One electron on the bare nuclei of C₃H₉OP (SMILES CC(P)CO)

The 14 nuclei of C₃H₉OP are fixed by this idealized Z-matrix, in bohr and degrees:
C1
C2 C1 2.9
P3 C2 3.55 C1 110
C4 C2 2.9 C1 111 P3 125
O5 C4 2.7 C2 110 C1 170
H6 C1 2.05 C2 111 P3 175
H7 C1 2.05 C2 112 P3 −65
H8 C1 2.05 C2 111 P3 60
H9 C2 2.05 C1 109 H6 60
H10 P3 2.65 C2 97 C1 75
H11 P3 2.7 C2 96 C1 170
H12 C4 2.05 C2 110 C1 50
H13 C4 2.05 C2 112 C1 −70
H14 O5 1.85 C4 107 C2 180
One nonrelativistic electron in ℝ³ has H = −½Δ − Σ Zᵢ/rᵢ in atomic units. We enclose the deepest levels of this ion, C₃H₉OP⁴⁹⁺.

Bounds are rounded outwards (lower ones down, upper ones up). Percentages come from the printed numbers.

Near a nucleus Z, the other 13 attract by Φ + U₁ + U₂ + …, where the multipole Uₗ has the angular mean square (Mₗrˡ)²/(2l+1), so M₁ is the field. Its 1s level should be near e = −Z²/2 − Φ. Distances are shown rounded, but all sums use them unrounded.
P3: Φ = 6/5.30 + 6/3.55 + 6/5.37 + 8/6.11 + 1/7.14 + 1/5.76 + 1/5.65 + 1/4.54 + 1/2.65 + 1/2.7 + 1/7.18 + 1/5.67 + 1/7.72 ≈ 7.153, so e ≈ −119.653. The fields, 0.48 from C2, 0.21 from O5, 0.21 from C1, 0.21 from C4 and 9 more, combine to M₁ = 1.17; M₂ = 0.158 and M₃ = 0.055.
O5: Φ = 6/7.14 + 6/4.59 + 15/6.11 + 6/2.7 + 1/7.63 + 1/7.85 + 1/8.65 + 1/4.90 + 1/6.54 + 1/4.82 + 1/3.88 + 1/3.86 + 1/1.85 ≈ 8.822, so e ≈ −40.822. The fields, 0.82 from C4, 0.40 from P3, 0.29 from H14, 0.28 from C2 and 9 more, combine to M₁ = 1.51; M₂ = 0.387 and M₃ = 0.164.

Cutting space into disjoint balls and their exterior, with Neumann conditions, lowers every level. For a nucleus alone in a ball of radius d, the slopes of hydrogen's regular s and p solutions at Zd give floors, in units of Z²: P (d = 1) has its first two levels above −0.501×225 and −0.126×225; O (d = 1) has its first two levels above −0.501×64 and −0.159×64; C (d = 0.7) has no level under −0.522×36; H (d = 0.6) has no level under −2.557. In P3's ball the others attract by at most Σ Z/(distance − 1) ≈ 6/4.30 + 6/2.55 + 6/4.37 + 8/5.11 + 1/6.14 + 1/4.76 + 1/4.65 + 1/3.54 + 1/1.65 + 1/1.7 + 1/6.18 + 1/4.67 + 1/6.72, which rounds up to 9.3. The exterior's potential is harmonic, so it is lowest on some ball's surface. For each ball, here are that attraction, the floors under its first two levels, and the floor under the potential on its surface.
ball | others | first | second | surface
C1 | 12.2 | −31.0 | – | −20.8
C2 | 15.7 | −34.5 | – | −24.3
P3 | 9.3 | −122.1 | −37.7 | −24.3
C4 | 14.6 | −33.4 | – | −23.2
O5 | 12.2 | −44.3 | −22.4 | −20.2
H9 (the worst H) | 15.0 | −17.6 | – | −16.7
So at most 2 levels lie under ρ = −37.7, set by P3's second level, and the ground energy is at least −122.1, against −1250 for the united atom. The balls tried give no ρ a full hartree above the 1s levels of C, so those aren't enclosed.

With that count, Temple's lower bound lies about σ²/(−37.7 − e) under the energy of a trial function with variance σ². A plain 1s has σ² ≈ M₁²/Z² + 9M₂²/2Z⁴ + 45M₃²/Z⁶. The factor 1 + Σ Uₗ(1/(lZ²) + r/((l+1)Z)), over l ≤ L, cancels those multipoles and gains about 9M₁²/4Z⁴ + 15M₂²/2Z⁶ + 525M₃²/8Z⁸.
P3: σ² ≈ 1.17²/225 + 0.158²/11250 + 0.055²/253125 ≈ 0.0061, and with every remainder bounded it is at most 0.0061, costing 0.0061/82.0 = 7.4×10⁻⁵. Polarizing gains 6.1×10⁻⁵ + 1.6×10⁻⁸ + 7.7×10⁻¹¹, and leaves σ² ≤ 2.6×10⁻⁶, 3.9×10⁻⁸, 2.7×10⁻⁸ for L = 1, 2, 3.
O5: σ² ≈ 1.51²/64 + 0.387²/910 + 0.164²/5825 ≈ 0.036, and with every remainder bounded it is at most 0.036, costing 0.036/3.12 = 0.012. Polarizing gains 0.0013 + 4.3×10⁻⁶ + 1.1×10⁻⁷, and leaves σ² ≤ 0.00024, 1.9×10⁻⁵, 1.3×10⁻⁵ for L = 1, 2, 3.

Lehmann's method treats the 2 functions together: if (H−λ)(H−ρ) is negative on the span of m of them, m levels lie between λ and ρ. Terms between sites are bounded by Cauchy–Schwarz. This and Ritz's upper bounds take 0.2 s of interval arithmetic. The table has each level's enclosure without polarization, its widths before rounding as L grows, and the best enclosure.
level | near | L=0 | widths at L=1, 2, 3 | best | width/Φ
1 | P3 | [−119.653155, −119.653080] | 3×10⁻⁸, 4×10⁻¹⁰, 3×10⁻¹⁰ | [−119.653141119, −119.653141118] | 1×10⁻⁸%
2 | O5 | [−40.834, −40.821] | 7×10⁻⁵, 5×10⁻⁶, 4×10⁻⁶ | [−40.822886, −40.822881] | 6×10⁻⁵%

To more digits O5's e is in [−40.8216264, −40.8216263], so level 2 lies between 0.00125 and 0.00126 below it. The balls' −122.1 was 2.0% too low.